Boundary terms in a cluster bound for the extended Hubbard model of poly(2,5-cyclopentadienonylene sulfide)

An infinite chain of C5H2OS units is modelled by one π orbital on each of the sites A, B, C, D, E (carbon); F (carbonyl oxygen); G (sulfur). Each cell's bonds, with the far end's cell offset in brackets, are of five types:
  α: A–B, C–D, with t = 2.6
  β: E–F, with t = 2.6
  γ: A–E, D–E, with t = 2.2
  δ: B–C, with t = 2.2
  ζ: D–G, G–A(1), with t = 1.7
Coordination numbers are 3 for A, D and E, 2 for B, C and G, and 1 for F.

  H = Σ_bonds [−t T_ij + V q_i q_j] + Σ_sites [(U/2) q_i² + ε q_i],

with T_ij = Σ_σ (c†_iσ c_jσ + h.c.) and q_i = n_i − Z_i. Here V = 4 and U = 10; ε = 0, Z = 1 on A, B, C, D and E; ε = −2.4, Z = 1 on F; ε = 0, Z = 2 on G. Energies are in eV. There are n = 8/7 electrons per site, or 8 per cell, and e is the ground-state energy per site.

Take the clusters I = B0 C0 D0 E0 G0 and II = C0 D0 E0 F0 G0, with sites numbered 1 to 5 in that order. Sites are named by position, so B1 is site B of cell 1. Which equalities between the means of equivalent operators raise their lower bound on e most, once the weights of H's own terms are optimized?

Bounds are rounded outwards (lower ones down, upper ones up). Gaps and percentages come from the printed numbers.

Averaging a ground state over the lattice's symmetries keeps its energy and gives equivalent terms equal means. The equivalent sites are A ~ D and B ~ C. So if a cluster operator h has the same total coefficient, for each type of term, as one cell of H − μ Σ q_i, then 7e = ⟨h⟩, which is at least the lowest level λ of h over all sectors of particle number and Sᶻ. Each bound has its own best μ, and a cluster's means refer to a mixture of the lowest states of h with the right density. Cluster I has the bonds α 23, γ 34, δ 12, ζ 35. Cluster II has the bonds α 12, β 34, γ 23, ζ 25. Equal weights on all their symmetric copies give
  h on I = −2.6 T_23 − 2.2(T_12 + T_34) − 1.7 T_35 + 5 q_3² + (10/3)(q_1² + q_2²) + 2.5(q_4² + q_5²) + 4(q_1 q_2 + q_2 q_3 + q_3 q_4 + q_3 q_5) − μ[q_3 + (2/3)(q_1 + q_2) + 0.5(q_4 + q_5)],
  h on II = −2.6(T_12 + T_34) − 2.2 T_23 − 1.7 T_25 + 5(q_2² + q_4²) + (10/3) q_1² + 2.5(q_3² + q_5²) + 4(q_1 q_2 + q_2 q_3 + q_2 q_5 + q_3 q_4) − 2.4 q_4 − μ[(q_2 + q_4) + (2/3) q_1 + 0.5(q_3 + q_5)],
and, adding the two λ, e ≥ −2.3604 at μ ≈ −2.32. The largest sector has 100 states. Some of the means that should agree are (uncertified)
  q_3² in I 0.421, q_2² in II 0.379;
  q_1² in I 0.383, q_2² in I 0.418, q_1² in II 0.324;
  T_23 in I 0.749, T_12 in II 1.685;
  q_2 q_3 in I −0.153, q_1 q_2 in II −0.279;
  T_34 in I 1.628, T_23 in II 0.608;
  q_3 q_4 in I −0.314, q_2 q_3 in II −0.108;
  T_35 in I 0.582, T_25 in II 0.539;
  q_3 in I −0.127, q_2 in II −0.016;
  q_1 in I −0.070, q_2 in I 0.066, q_1 in II 0.061;
  q_4 in I 0.213, q_3 in II −0.093.
The optimized weights, at μ = −0.42, round to
  h on I = −4.57 T_23 − 1.56 T_34 − 2.2 T_12 − 2.3 T_35 + 5.81 q_3² + 1.43 q_1² + 8.55 q_2² + 1.24 q_4² + 3.51 q_5² + 5.37 q_2 q_3 + 4.05 q_3 q_4 + 4 q_1 q_2 + 4.66 q_3 q_5 + 0.65 q_3 + 0.62 q_1 + 0.44 q_2 + 0.9 q_4 + 0.91 q_5.
  h on II = −0.63 T_12 − 2.6 T_34 − 2.84 T_23 − 1.1 T_25 + 4.19 q_2² + 0.02 q_1² + 3.76 q_3² + 5 q_4² + 1.49 q_5² + 2.63 q_1 q_2 + 4 q_3 q_4 + 3.95 q_2 q_3 + 3.34 q_2 q_5 − 1.98 q_4 + 0.19 q_2 − 0.22 q_1 − 0.48 q_3 − 0.49 q_5.
With 0, 1, 2, … electrons the lowest levels are about 49.38, 22.64, 4.50, −3.72, −7.39, −8.394, −8.397, −6.12, −2.71, 10.86, 33.06 on I; 39.66, 20.86, 7.42, −1.31, −4.94, −6.284, −6.289, −6.284, −3.08, 6.56, 21.06 on II. The proved minima give e ≥ [−8.3968 − 6.2887]/7 ≥ −2.0980. A separate certificate, not shown, has less rounded coefficients, and its own minima over all particle numbers give −2.0978.

Upper bounds come from trial states. Uncorrelated sites, filled at random so as to minimize just the on-site terms, have energy 0. A Hartree–Fock state (local spins up to 0.28, a net spin of 0.02 per site) gives e ≤ −1.4183. Matrix-product states of bond dimension 16, 40 and 100 give e ≤ −1.6612, −1.6932 and −1.6953. A gap is the distance from a lower bound to −1.6953, relative to the energy 1.6953 gained over the uncorrelated sites.

If operators O₁ and O₂ are equivalent in the lattice, a multiple of O₁ − O₂ may be added to h, and the best one forces ⟨O₁⟩ = ⟨O₂⟩. We write S_i for the spin at i, X_ij = Σ_σ (c†_iσ c_jσ + h.c.)(n_i,−σ − ½), Y_ij = Σ_σ (c†_iσ c_jσ + h.c.)(n_i,−σ − n_j,−σ)², S_ij = ½ c†_i σ c_j + h.c. (σ being the Pauli matrices) and R_kij = c†_k↑ c†_k↓ (c_i↓ c_j↑ + c_j↓ c_i↑) + h.c. For the five types of operator whose means disagree most, among simple ones on up to three orbitals, imposing just the most violated relation gives
  T_13 in II − T_14 in I, with mean 1.307: e ≥ −1.9698;
  Y_13 in II − Y_14 in I, with mean 0.894: e ≥ −2.0093;
  q_1² T_24 in I − q_2² T_14 in I, with mean 0.450: e ≥ −2.0287;
  S_1·S_24 in I − S_2·S_14 in I, with mean 0.338: e ≥ −2.0244;
  R_214 in I − R_124 in I, with mean 0.336: e ≥ −2.0375.
Each step below makes such trials and keeps the best, reoptimizing all coefficients. An arrow is a translation, and ~ another symmetry.
step | O₁ | O₂ | their sites | ⟨O₁⟩, ⟨O₂⟩ before | both after | lower bound | its rise as a share of the starting gap
1 | T_13 in II | T_14 in I | C0 E0 ~ B0 E0 | 0.172, −1.135 | −0.046 | −1.9698 | 32%
2 | S_2·S_4 in I | S_1·S_4 in I | C0 E0 ~ B0 E0 | 0.074, −0.237 | 0.033 | −1.9520 | 4.4%
3 | q_2 q_4 in I | q_1 q_4 in I | C0 E0 ~ B0 E0 | 0.058, −0.117 | −0.003 | −1.9358 | 4.0%
4 | T_35 in II | T_45 in I | E0 G0 → E0 G0 | 0.048, −0.322 | −0.126 | −1.9220 | 3.4%
5 | S_2·S_13 in II | S_3·S_24 in I | D0 C0 E0 → D0 C0 E0 | −0.149, −0.216 | −0.189 | −1.9190 | 0.7%
6 | X_42 in I | X_41 in I | E0 C0 ~ E0 B0 | 0.078, −0.059 | 0.071 | −1.9157 | 0.8%
7 | T_24 in I | T_14 in I | C0 E0 ~ B0 E0 | 0.045, −0.093 | −0.024 | −1.9113 | 1.1%
8 | X_12 in I | X_21 in I | B0 C0 ~ C0 B0 | 0.018, −0.033 | −0.011 | −1.9103 | 0.2%
9 | S_2·S_35 in II | S_3·S_45 in I | D0 E0 G0 → D0 E0 G0 | −0.112, −0.157 | −0.143 | −1.9077 | 0.6%
10 | X_14 in I | X_13 in II | B0 E0 ~ C0 E0 | 0.107, 0.030 | 0.056 | −1.9060 | 0.4%
11 | q_2 T_14 in I | q_1 T_24 in I | C0 B0 E0 ~ B0 C0 E0 | 0.006, −0.032 | −0.006 | −1.9051 | 0.2%
12 | q_2 q_5 in I | q_1 q_5 in II | C0 G0 → C0 G0 | 0.028, −0.010 | 0.027 | −1.9043 | 0.2%

Optimizing the weights of H's terms imposes 16 relations and gives −2.0978. Whole families, with P_ij = c†_i↑ c†_i↓ c_j↓ c_j↑ + h.c., add to that:
family | more relations | lower bound | share of that gap closed
+ T_ij | 4 | −1.9566 | 35%
+ Y_ij | 7 | −2.0002 | 24%
+ S_k·S_ij | 13 | −2.0029 | 24%
+ q_k² T_ij | 13 | −2.0109 | 22%
+ S_i·S_j | 7 | −2.0199 | 19%
+ R_kij | 13 | −2.0240 | 18%
+ q_k T_ij | 13 | −2.0422 | 14%
+ q_k² S_i·S_j | 13 | −2.0506 | 12%
+ q_i q_j | 4 | −2.0561 | 10%
+ X_ij | 15 | −2.0733 | 6.1%
+ P_ij | 7 | −2.0736 | 6.0%
+ q_k S_i·S_j | 13 | −2.0819 | 4.0%
+ q_i² q_j² | 7 | −2.0872 | 2.6%
+ q_i q_j² | 15 | −2.0902 | 1.9%
+ q_k q_i q_j | 4 | −2.0959 | 0.5%
+ the families on up to two orbitals together | 66 | −1.8992 | 49%
The first eight families' largest mismatches at the optimized weights are T_13 in II 0.172 against T_14 in I −1.135; Y_13 in II 0.045 against Y_14 in I −0.849; S_1·S_24 in I 0.305 against S_2·S_14 in I −0.033; q_1² T_24 in I 0.031 against q_2² T_14 in I −0.419; S_1·S_3 in II 0.069 against S_1·S_4 in I −0.238; R_214 in I 0.023 against R_124 in I −0.313; q_1 T_24 in I 0.236 against q_2 T_14 in I −0.037; q_1² S_2·S_4 in I −0.020 against q_2² S_1·S_4 in I −0.069.
The last row took 4 s from a warm start, and the twelve chosen relations reach 97% of its gain over their starting point.

The gap 0.2039 of the best bound splits among the terms of H by the difference of their uncertified means:
term | coefficient per site | mean in the bound | in the best trial state | part of the gap
q_i² on A and D | 10/7 | 0.398 | 0.327 | −0.101
q_i² on B and C | 10/7 | 0.314 | 0.300 | −0.020
q_i² on E | 5/7 | 0.397 | 0.360 | −0.026
q_i² on F | 5/7 | 0.332 | 0.307 | −0.018
q_i on F | −12/35 | 0.192 | 0.166 | 0.009
q_i² on G | 5/7 | 0.240 | 0.128 | −0.080
T_ij on α bonds | −26/35 | 1.202 | 1.554 | −0.261
q_i q_j on α bonds | 8/7 | −0.180 | −0.227 | −0.054
T_ij on β bonds | −13/35 | 1.560 | 1.621 | −0.023
q_i q_j on β bonds | 4/7 | −0.283 | −0.277 | 0.003
T_ij on γ bonds | −22/35 | 0.903 | 0.503 | 0.251
q_i q_j on γ bonds | 8/7 | −0.171 | −0.084 | 0.099
T_ij on δ bonds | −11/35 | 1.067 | 0.580 | 0.153
q_i q_j on δ bonds | 4/7 | −0.152 | −0.075 | 0.044
T_ij on ζ bonds | −17/35 | 0.728 | 0.455 | 0.133
q_i q_j on ζ bonds | 8/7 | −0.145 | −0.062 | 0.095

Result: −1.8992 ≤ e ≤ −1.6953 eV, a gap of 12%. The lower bound comes from adding the families on up to two orbitals together, by a separate certificate that is not shown. The best mean-field energy found, −1.4183, is too high by 0.2770 to 0.4809.